NO¹⁴⁺ at a bond length of 0.8: from a local energy fitted at a few configurations to a proof

An electron moves around two fixed nuclei on the z axis: A, of charge 8, at z = −0.4, and B, of charge 7, at z = 0.4. Its distances are a from A and b from B. E is the ground-state energy. In atomic units, without the constant Coulomb energy between A and B,
  H = −∇²/2 + V, with V = −8/a − 7/b.
A large variational calculation gives E ≈ −40.8535 (computed), and the continuum starts at 0. The task is to prove a lower bound without a basis set.

Use the prolate spheroidal coordinates λ = 5(a + b)/4 and μ = 5(a − b)/4, and let p = λ² − μ², so that λ ≥ 1, −1 ≤ μ ≤ 1 and V = 5μ/(2p) − 75λ/(2p). The lowest state is unique and has no nodes, so it is a function of λ and μ. With Δ = ∇²,
  |∇λ|² = 25(λ² − 1)/(4p), |∇μ|² = 25(1 − μ²)/(4p), ∇λ·∇μ = 0, Δλ = 25λ/(2p), Δμ = −25μ/(2p).

The local energy of φ = exp(−S) is
  W = Hφ/φ = V + ΔS/2 − |∇S|²/2.
For any state ψ of this form, integration by parts gives ⟨ψ|H − W|ψ⟩ = ∫|∇ψ − ψ∇φ/φ|²/2 ≥ 0, so E ≥ inf W (Barta's inequality). Here S must be finite inside the region. It may have cusps, but no kink across a surface, which would add a delta function to W. It is easy to choose the coefficients that maximize the lowest W on a sample of configurations, but that proves nothing, since the optimum tends to push W down wherever it is not sampled. So minimize W numerically to find a counterexample, a simple configuration where W is lower, add it to the sample, and optimize again. The coefficients are rounded one at a time, optimizing the rest again. Rounding can lower W a little. The final bound is a round number just below inf W, and its gap to E comes from the printed numbers. Where W can diverge, the constraint is that its leading coefficient is not negative. Limits are for ε → 0⁺.

Take S = αλ + βμ + γ ln(3 − μ) + δ ln(0.5 + μ²) + η ln(λ), for which
  W = −25η(λ² − 1)/(8λ²p) + 25η/(4p) + 25(α − 6)λ/(4p) + 5(2 − 5β)μ/(4p) + 25δ(1 − μ²)/(4p(0.5 + μ²)) − 25δμ²/(2p(0.5 + μ²)) − 25δμ²(1 − μ²)/(2p(0.5 + μ²)²) + 25γμ/(4p(3 − μ)) − 25γ(1 − μ²)/(8p(3 − μ)²) − 25(η/λ + α)²(λ² − 1)/(8p) − 25(1 − μ²)(β + 2δμ/(0.5 + μ²) − γ/(3 − μ))²/(8p).
The last three terms of S were picked by scanning about 25 simple ones, with constants sized from the variational wave function. That scan already optimized S over all configurations, and proved E ≥ −41.24 with
  S = 3.49λ + 5.075μ + 12.5 ln(3 − μ) − 0.87 ln(0.5 + μ²) − 0.2 ln(λ).
Here the coefficients are found again from a sample, and the known optimum's gap to E sets how finely to round, and when to stop.

Begin with a sample of typical configurations, drawn at random from the variational wave function and moved to the nearest points of a coarse grid:
  λ = 1.4, μ = −0.5 (0.36 from A): W ≈ −31.433 + 5.117α + 1.8275β − 0.63403γ − 1.2183δ + 2.7599η − (1.3245α + 0.94609η)² − (1.1707β − 0.33449γ − 1.561δ)²
  λ = 1.6, μ = −0.5 (0.44 from A): W ≈ −26.515 + 4.329α + 1.3528β − 0.46934γ − 0.90188δ + 1.8813η − (1.4527α + 0.90795η)² − (1.0073β − 0.28779γ − 1.343δ)²
  λ = 1.2, μ = −1 (on the axis, 0.080 from A): W ≈ −107.955 + 17.0455α + 14.2045β − 3.55114γ − 18.9394δ + 12.0344η − (1.76777α + 1.47314η)²
  λ = 1.2, μ = −0.5 (0.28 from A): W ≈ −38.866 + 6.3025α + 2.6261β − 0.91108γ − 1.7507δ + 4.4497η − (1.0749α + 0.89577η)² − (1.4034β − 0.40097γ − 1.8712δ)²
  λ = 1.1, μ = −1 (on the axis, 0.040 from A): W ≈ −208.33 + 32.738α + 29.762β − 7.4405γ − 39.683δ + 27.179η − (1.7678α + 1.6071η)²
  λ = 1.04, μ = −1 (on the axis, 0.016 from A): W ≈ −508.578 + 79.6569α + 76.5931β − 19.1483γ − 102.124δ + 73.7039η − (1.76777α + 1.69978η)²
  λ = 1.4, μ = −1 (on the axis, 0.16 from A): W ≈ −57.292 + 9.1146α + 6.5104β − 1.6276γ − 8.6806δ + 4.916η − (1.7678α + 1.2627η)²
  λ = 1.6, μ = −1 (on the axis, 0.24 from A): W ≈ −40.064 + 6.4103α + 4.0064β − 1.0016γ − 5.3419δ + 2.7857η − (1.7678α + 1.1049η)²
  λ = 1.1, μ = −0.5 (0.24 from A): W ≈ −44.271 + 7.1615α + 3.2552β − 1.1294γ − 2.1701δ + 5.9455η − (0.8268α + 0.75163η)² − (1.5625β − 0.44643γ − 2.0833δ)²
  λ = 1.04, μ = −0.5 (0.22 from A): W ≈ −48.401 + 7.8163α + 3.7578β − 1.3037γ − 2.5052δ + 7.2321η − (0.55375α + 0.53245η)² − (1.6788β − 0.47966γ − 2.2384δ)²
  λ = 1.6, μ = 0 (in the midplane): W ≈ −23.4375 + 3.90625α − 0.135634γ + 4.88281δ + 1.69754η − (1.37996α + 0.862477η)² − (1.10485β − 0.368285γ)²
The last five were added one at a time, because the fits to smaller samples gave huge coefficients.

Round 1. The best coefficients for the sample are about η = −0.27, δ = 5.3, γ = 79.61, β = 30.59 and α = 3.047, and the lowest W in it is then −32.74. That is above the computed E, so W must be lower somewhere else.
A counterexample is λ = 1, μ = 1 − ε (at B), where
  εW → 25α/8 − 25β/8 + 25γ/16 − 25δ/6 + 25η/8 − 35/2.
With these coefficients that is −2.1, so W → −∞. Add it to the sample.

Round 2. The best coefficients for the sample are about η = −0.26, δ = 5.4, γ = 83.17, β = 31.59 and α = 3.065, and the lowest W in it is then −33.13. That is above the computed E, so W must be lower somewhere else.
A counterexample is λ = 1, μ = 0.5 (between A and B, 0.20 from B), where
  W ≈ −48.33 + 8.333α − 4.167β + 1.167γ − 2.778δ + 8.333η − (1.768β − 0.7071γ + 2.357δ)².
With these coefficients that is −170. Add it to the sample.

Round 3. The best coefficients for the sample are about η = −0.224, δ = 0.66, γ = 35.6, β = 13.091 and α = 3.311, and the lowest W in it is then −37.69. That is above the computed E, so W must be lower somewhere else.
A counterexample is λ = 1, μ = ε − 1 (at A), where
  εW → 25α/8 + 25β/8 − 25γ/32 − 25δ/6 + 25η/8 − 20.
With these coefficients that is −0.0063, so W → −∞. Add it to the sample.

Round 4. The best coefficients for the sample are about η = −0.22, δ = 0.67, γ = 35.2, β = 13.005 and α = 3.3084, and the lowest W in it is then −37.69. That is above the computed E, so W must be lower somewhere else.
A counterexample is λ = 1, μ = −0.998 (between A and B, 0.00080 from A), where
  W ≈ −10008.8 + 1564.06α + 1560.94β − 390.625γ − 2084.02δ + 1564.06η − (1.76777β − 0.442163γ − 2.35859δ)².
With these coefficients that is −58.8. Add it to the sample.

Round 5. The best coefficients for the sample are about η = −0.185, δ = 0.68, γ = 35.7, β = 13.148 and α = 3.283, and the lowest W in it is then −37.71. That is above the computed E, so W must be lower somewhere else.
A counterexample is λ = 1, μ = −0.97 (between A and B, 0.012 from A), where
  W ≈ −675.55 + 105.75α + 102.58β − 26.037γ − 139.44δ + 105.75η − (1.7678β − 0.44528γ − 2.3801δ)².
With these coefficients that is −56.4. Add it to the sample.

Round 6. The best coefficients for the sample are about η = 0.33, δ = 0.89, γ = 40, β = 14.57 and α = 2.909, and the lowest W in it is then −38.04. That is above the computed E, so W must be lower somewhere else.
A counterexample is λ = 1, μ = 0.8 (between A and B, 0.080 from B), where
  W ≈ −98.61 + 17.36α − 13.89β + 5.667γ − 20.17δ + 17.36η − (1.768β − 0.8035γ + 2.481δ)².
With these coefficients that is −53.4. Add it to the sample.

Round 7. The best coefficients for the sample are about η = −0.027, δ = −0.32, γ = 20.8, β = 7.982 and α = 3.292, and the lowest W in it is then −40.00. That is above the computed E, so W must be lower somewhere else.
A counterexample is λ = 1, μ = −0.9 (between A and B, 0.040 from A), where
  W ≈ −209.211 + 32.8947α + 29.6053β − 7.79655γ − 41.808δ + 32.8947η − (1.76777β − 0.453274γ − 2.42899δ)².
With these coefficients that is −44.10. Add it to the sample.

Round 8. The best coefficients for the sample are about η = 0.48, δ = −0.059, γ = 24.3, β = 9.28 and α = 2.921, and the lowest W in it is then −40.23. That is above the computed E, so W must be lower somewhere else.
A counterexample is λ = 1.1, μ = −0.8 (0.12 from A), where
  W ≈ −75.8772 + 12.0614α + 8.77193β − 2.44508γ − 12.7367δ + 10.0134η − (1.07299α + 0.975449η)² − (1.40488β − 0.369705γ − 1.97176δ)².
With these coefficients that is −43.46. Add it to the sample.

Round 9. The best coefficients for the sample are about η = −0.22, δ = −0.9, γ = 12.2, β = 4.965 and α = 3.505, and the lowest W in it is then −41.17.
A counterexample is λ = 1, μ = −0.7 (between A and B, 0.12 from A), where
  W ≈ −76.9608 + 12.2549α + 8.57843β − 2.54676γ − 12.0673δ + 12.2549η − (1.76777β − 0.477775γ − 2.49987δ)².
With these coefficients that is −41.34. Add it to the sample.

Round 10. The best coefficients for the sample are about η = −0.16, δ = −0.89, γ = 12.2, β = 4.98 and α = 3.457, and the lowest W in it is then −41.20.
A counterexample is λ = 1.2, μ = 1 (on the axis, 0.080 from B), where
  W ≈ −96.5909 + 17.0455α − 14.2045β + 7.10227γ − 18.9394δ + 12.0344η − (1.76777α + 1.47314η)².
With these coefficients that is −41.35. Add it to the sample.

Round 11. The best coefficients for the sample are about η = −0.16, δ = −0.89, γ = 12.24, β = 4.99 and α = 3.457, and the lowest W in it is then −41.21.
A counterexample is λ = 1.2, μ = −0.7 (0.20 from A), where
  W ≈ −49.211 + 7.8947α + 4.6053β − 1.3672γ − 6.4783δ + 5.5738η − (1.2031α + 1.0026η)² − (1.2952β − 0.35006γ − 1.8316δ)².
With these coefficients that is −41.29. Add it to the sample.

Round 12. The best coefficients for the sample are about η = −0.195, δ = −0.86, γ = 12.6, β = 5.114 and α = 3.485, and the lowest W in it is then −41.22.
No configuration is much lower now. With S = 3.485λ + 5.114μ + 12.6 ln(3 − μ) − 0.86 ln(0.5 + μ²) − 0.195 ln(λ), the inequality W ≥ −41.25, with its denominators cleared, was verified rigorously for all configurations by Bernstein subdivision. That proves E ≥ −41.25, which leaves a gap of 0.40 to the computed E. This bound is worse than the −41.24 that the scan had already proved. Without rounding, the lowest W in the sample could reach −41.21 (computed). So no coefficients can give more than about that, and the rest of the gap needs more terms.